Glauber dynamics of the Ising model with mixed couplings in a field on the Shastry–Sutherland lattice

Every site of the Shastry–Sutherland lattice (each site has 4 axial bonds and 1 diagonal bond) has a spin + or −. A configuration's weight has a factor 5/6 per axial bond with equal spins, 3 per diagonal bond with equal spins and 3 per +. At rate 1 each site is redrawn given the rest. Bound the generator's least nonzero decay rate Δ, for all large periodic systems whose sides are multiples of 6 cells.

All bounds and ranges are rounded outwards (lower limits down, upper ones up). The percentage width comes from the printed bounds.

Dobrushin's bound. A one-site difference between two coupled copies heals at rate 1. It spreads to a neighbour no faster than its influence, the total variation by which it changes that neighbour's law. So Δ ≥ 1 − Σ influence. Throughout, outside neighbours are treated as independent, even if shared or adjacent, which only adds cases. A site's law, as one neighbour (the partner) changes, with one row for each value of its odds:
other neighbours | odds +:− without the partner | P(+) if the partner is +, − | influence (decimals rounded up)
axial bond:
axial +++, diagonal + | 125:24 | 625/769, 25/29 | 0.0494
axial +++, diagonal − | 125:216 | 625/1921, 25/61 | 0.0845
axial ++−, diagonal + | 15:2 | 25/29, 9/10 | 11/290
axial ++−, diagonal − | 5:6 | 25/61, 1/2 | 11/122
axial +−−, diagonal + | 54:5 | 9/10, 324/349 | 99/3490
axial +−−, diagonal − | 6:5 | 1/2, 36/61 | 11/122
axial −−−, diagonal + | 1944:125 | 324/349, 11664/12289 | 0.0208
axial −−−, diagonal − | 216:125 | 36/61, 1296/1921 | 0.0845
diagonal bond:
axial ++++ | 625:432 | 625/769, 625/1921 | 0.4874
axial +++− | 25:12 | 25/29, 25/61 | 800/1769
axial ++−− | 3:1 | 9/10, 1/2 | 2/5
axial +−−− | 108:25 | 324/349, 36/61 | 0.3383
axial −−−− | 3888:625 | 11664/12289, 1296/1921 | 0.2745
With the largest influences rounded up, 1 − (4·11/122 + 1·0.4874) gives Δ ≥ 0.151.

Pairs. Minus the generator is a sum H of projectors hₓ = 1 − (conditional average over site x), which commute unless adjacent, so H² ≥ H + Σ{h,h′} over bonds. Also {h,h′} ≥ −c(h + h′), with c the two sites' maximal correlation given the rest. The largest distinct values:
bond | their odds without each other | joint weights | c²
axial | 5:6, 5:6 | [[25,36], [36,36]] | 396²/(61·72·61·72) = 121/14884
diagonal | 625:432, 625:432 | [[390625,90000], [90000,186624]] | 0.23755
So the largest c on each bond equals the largest influence, and this gains nothing on Dobrushin.

The coefficient of h may depend on the other sites, which h leaves alone. An exact check shows {h,h′} + ah + a′h′ ≥ 0 with these a, listed by the site's odds without its partner, for partner +, −:
axial bond: 125:24 → 0.05, 0.1; 125:216 → 0.05, 0.11; 1944:125 → 0.02, 0.05; 216:125 → 0.06, 0.14; 15:2 → 0.04, 0.09; 54:5 → 0.03, 0.07; 5:6 → 0.06, 0.13; 6:5 → 0.06, 0.14
diagonal bond: 625:432 → 0.52, 0.5; 3888:625 → 0.49, 0.14; 25:12 → 0.48, 0.42; 108:25 → 0.47, 0.23; 3:1 → 0.47, 0.32
Over its bonds, a site's a add up, for example, to 4·0.05 + 0.52 = 0.72 amid axial ++++, diagonal +; 0.1 + 3·0.04 + 0.48 = 0.7 amid axial +++−, diagonal +; 2·0.09 + 2·0.03 + 0.47 = 0.71 amid axial ++−−, diagonal +; 4·0.05 + 0.5 = 0.7 amid axial ++++, diagonal −; 0.11 + 3·0.06 + 0.42 = 0.71 amid axial +++−, diagonal −; 2·0.13 + 2·0.06 + 0.32 = 0.7 amid axial ++−−, diagonal −; 0.06 + 3·0.14 + 0.23 = 0.71 amid axial +−−−, diagonal −. The largest possible sum is 0.72, so Δ ≥ 0.28.

Clusters. A semidefinite program shares the products in H² among the bonds and the connected sets of k sites, so that each set's Σb{h,h′} + Σah is ≥ 0 for every boundary. Then Δ ≥ 1 − Σa, summed over the sets that contain a site.
k | shapes | boundary cases | Δ ≥ (each a constant) | Δ ≥ (each a depends on the neighbours) | unknowns in the latter | seconds
2 | 2 | 51 | 0.151 | 0.324 | 26 | 0.07
3 | 3 | 487 | 0.234 | 0.338 | 143 | 1
Without the positive products of non-neighbours, k = 3 gives 0.336.

Upper bound. Δ ≤ ⟨H²⟩/⟨H⟩ for any test function. Take Σεₓuₓ, with u = 1, −1 on +, − and ε changing sign across axial bonds only. With dₓ = hₓuₓ, the ratio is 1 + 2Σ_bonds Re(ε*ε′)⟨dd′⟩/Σ_sites |ε|²⟨d²⟩. Each average lies between its extremes over all boundary conditions of a surrounding patch:
patch | ⟨d²⟩ | ⟨dd′⟩ axial | ⟨dd′⟩ diagonal | Δ ≤
9 sites (0.03 s) | 0.442 to 0.666 | 0.0196 to 0.036 | −0.317 to −0.193 | 0.593
14 sites (0.05 s) | 0.533 to 0.649 | 0.0236 to 0.0343 | −0.309 to −0.197 | 0.552
20 sites (1 s) | 0.571 to 0.626 | 0.0266 to 0.0326 | −0.281 to −0.252 | 0.428
Per cell, the last is 1 + (−16·0.0266 − 4·0.252)/(4·0.626). So 0.338 ≤ Δ ≤ 0.428, a width of 21% of the upper bound.